What does it cost to align the spins of Mo¹⁶⁺?

Mo¹⁶⁺ (iron-like molybdenum) has 26 electrons and a fixed nucleus, with H = Σᵢ(−½∇ᵢ² − 42/rᵢ) + W (continuum, nonrelativistic, atomic units), where W sums 1/rᵢⱼ over 325 pairs. Bound the lowest energy E(S) at total spin S = 0, 2, 4, 6, 8, 10, 12 and 13, and compare it with the ground state's, E₀.

Bounds, including those on the percentage cost of full polarization, are rounded outwards (lower ones down, upper ones up). Gaps and percentages come from the printed numbers.

The Hartree–Fock determinant [Ar] 3d⁸ ³F gives E₀ ≤ −3866.6. A multiplet of spin S or more has a component with 13 + S electrons up and 13 − S down, which fill levels separately. Without W, shell n holds n² of each at −882/n²:

S | up, by shell | down, by shell | Σ 1/(2n²) | E(S) ≥
0 | 1 + 4 + 8 | 1 + 4 + 8 | 26/9 | −5096.0
2 | 1 + 4 + 9 + 1 | 1 + 4 + 6 | 275/96 | −5053.2
4 | 1 + 4 + 9 + 3 | 1 + 4 + 4 | 811/288 | −4967.4
6 | 1 + 4 + 9 + 5 | 1 + 4 + 2 | 797/288 | −4881.7
8 | 1 + 4 + 9 + 7 | 1 + 4 | 87/32 | −4795.9
10 | 1 + 4 + 9 + 9 | 1 + 2 | 81/32 | −4465.2
12 | 1 + 4 + 9 + 11 | 1 | 75/32 | −4134.4
13 | 1 + 4 + 9 + 12 | 0 | 15/8 | −3307.5

This already excludes S = 13 for the ground state. Smearing the 26 electrons to Gaussians of width s lowers their repulsion, and their difference from a screening charge (charges q shaped like exp(−r²/a²)) has a positive Coulomb energy. Dropping that square gives Onsager's inequality W ≥ Σᵢu(rᵢ) − D, with u(r) = maxₛ[Σq erf(r/√(a² + s²))/r − 1/(√(2π)s)] and D = ΣΣqq′/√(π(a² + a′²)). That leaves independent electrons, whose lowest levels we add up. In −½∇² − 42/r + u with no condition on the spin, (q, a) = (1.6, 0.035), (5.5, 0.1), (8.5, 0.25), (10.4, 0.42) gives D ≤ 1116.45 and, per electron, the lower bounds 1s² −740.46, 2s² −119.44, 2p⁶ −112.37, 3s² −33.49, 3p⁶ −30.63, 3d⁸ −25.31, so E₀ ≥ −2847.26 − 1116.45 ≥ −3963.8.

Refitting the screening for each S, and taking a determinant of that spin, brackets each excitation energy:

S | determinant | E(S) ≤ | E(S) ≥ | E(S) − E₀
0 | [Ar] 3d⁸ | −3866.3 | −3963.8 (as for E₀) | 0 to 97.5
2 | [Ar] 3d⁷ 4s | −3857.1 | −3952.8 | 0 to 106.7
4 | [Ar] 3d⁵ 4s 4p² | −3834.6 | −3927.0 | 0 to 129.2
6 | [Ne] 3s² 3p⁴ 3d⁵ 4s 4p³ 4d | −3798.4 | −3886.8 | 0 to 165.4
8 | [Ne] 3s 3p³ 3d⁵ 4s 4p³ 4d³ | −3756.7 | −3840.3 | 26.3 to 207.1
10 | 1s² 2s² 2p⁴ 3s 3p³ 3d⁵ 4s 4p³ 4d⁵ | −3546.7 | −3619.1 | 247.5 to 417.1
12 | 1s² 2s 2p³ 3s 3p³ 3d⁵ 4s 4p³ 4d⁵ 4f² | −3314.4 | −3374.2 | 492.4 to 649.4
13 | 1s 2s 2p³ 3s 3p³ 3d⁵ 4s 4p³ 4d⁵ 4f³ | −2561.0 | −2605.9 | 1260.7 to 1402.8

Here are the certificates for four of these rows. For S = 6, (q, a) = (1.8, 0.036), (6.4, 0.11), (10.5, 0.29), (7.3, 0.72) and D ≤ 999.79 (the unrounded sum of self-energies near 35.9, 149, 152, 29.5 and cross terms near 112, 73.0, 20.6, 244, 72.4, 111). For S = 8, (q, a) = (1.8, 0.036), (6.1, 0.11), (8.6, 0.26), (9.4, 0.71) and D ≤ 954.82 (the unrounded sum of self-energies near 35.9, 135, 113, 49.6 and cross terms near 107, 66.5, 26.9, 210, 90.1, 121). For S = 12, (q, a) = (1.5, 0.035), (3.3, 0.096), (8.2, 0.26), (12.9, 0.67) and D ≤ 760.50 (the unrounded sum of self-energies near 25.6, 45.3, 103, 99.1 and cross terms near 54.7, 52.9, 32.5, 110, 71.0, 166). For S = 13, (q, a) = (1.2, 0.049), (3.4, 0.12), (7.8, 0.27), (13.6, 0.66) and D ≤ 700.61 (the unrounded sum of self-energies near 11.7, 38.4, 89.9, 112 and cross terms near 35.5, 38.5, 27.8, 101, 77.8, 168). Lower bounds on the filled levels:

subshell | S = 6 | S = 8 | S = 12 | S = 13
1s | 1↑ 1↓ −746.42 | 1↑ 1↓ −749.38 | 1↑ 1↓ −772.73 | 1↑ −788.30
2s | 1↑ 1↓ −125.27 | 1↑ 1↓ −127.63 | 1↑ −140.93 | 1↑ −145.53
2p | 3↑ 3↓ −118.30 | 3↑ 3↓ −120.77 | 3↑ −135.87 | 3↑ −141.65
3s | 1↑ 1↓ −37.22 | 1↑ −38.73 | 1↑ −43.20 | 1↑ −44.32
3p | 3↑ 1↓ −34.48 | 3↑ −36.04 | 3↑ −40.95 | 3↑ −42.29
3d | 5↑ −29.54 | 5↑ −31.22 | 5↑ −36.95 | 5↑ −38.27
4s | 1↑ −15.98 | 1↑ −16.55 | 1↑ −17.80 | 1↑ −18.02
4p | 3↑ −14.90 | 3↑ −15.47 | 3↑ −16.80 | 3↑ −17.07
4d | 1↑ −13.04 | 3↑ −13.62 | 5↑ −15.03 | 5↑ −15.25
4f | empty | empty | 2↑ −12.74 | 3↑ −12.81

So E(6) ≥ −2886.96 − 999.79 ≥ −3886.8, E(8) ≥ −2885.41 − 954.82 ≥ −3840.3, E(12) ≥ −2613.63 − 760.50 ≥ −3374.2 and E(13) ≥ −1905.23 − 700.61 ≥ −2605.9. As −3840.3 > −3866.6, every ground state of Mo¹⁶⁺ has S ≤ 7. S = 6 is not excluded: its determinant is 68.2 above the best one, but its gap is 88.4. Between neighbouring rows the bounds prove E(8) < E(10), E(10) < E(12) and E(12) < E(13).

Each gap, split by evaluating the steps in the determinant, against its exchange energy X (uncertified):

S | gap | smearing loss | dropped square | the rest | X | gap/X
0 | 97.5 | 43.6 | 52.8 | 1.1 | 106 | 0.92
2 | 95.7 | 42.6 | 52.1 | 1.0 | 105 | 0.91
4 | 92.4 | 41.0 | 50.4 | 1.0 | 103 | 0.90
6 | 88.4 | 38.8 | 48.7 | 0.9 | 102 | 0.87
8 | 83.6 | 36.5 | 46.2 | 0.9 | 102 | 0.82
10 | 72.4 | 31.7 | 39.8 | 0.9 | 95.7 | 0.76
12 | 59.8 | 25.4 | 33.7 | 0.7 | 92.8 | 0.64
13 | 44.9 | 16.5 | 27.9 | 0.5 | 83.5 | 0.54

From S = 0 to 13 the antiparallel pairs, which no Fermi hole keeps apart, go from 169 to 0, and the smearing loss from 41% to 20% of X. Full polarization costs between 32.6% and 35.4% of the total binding energy.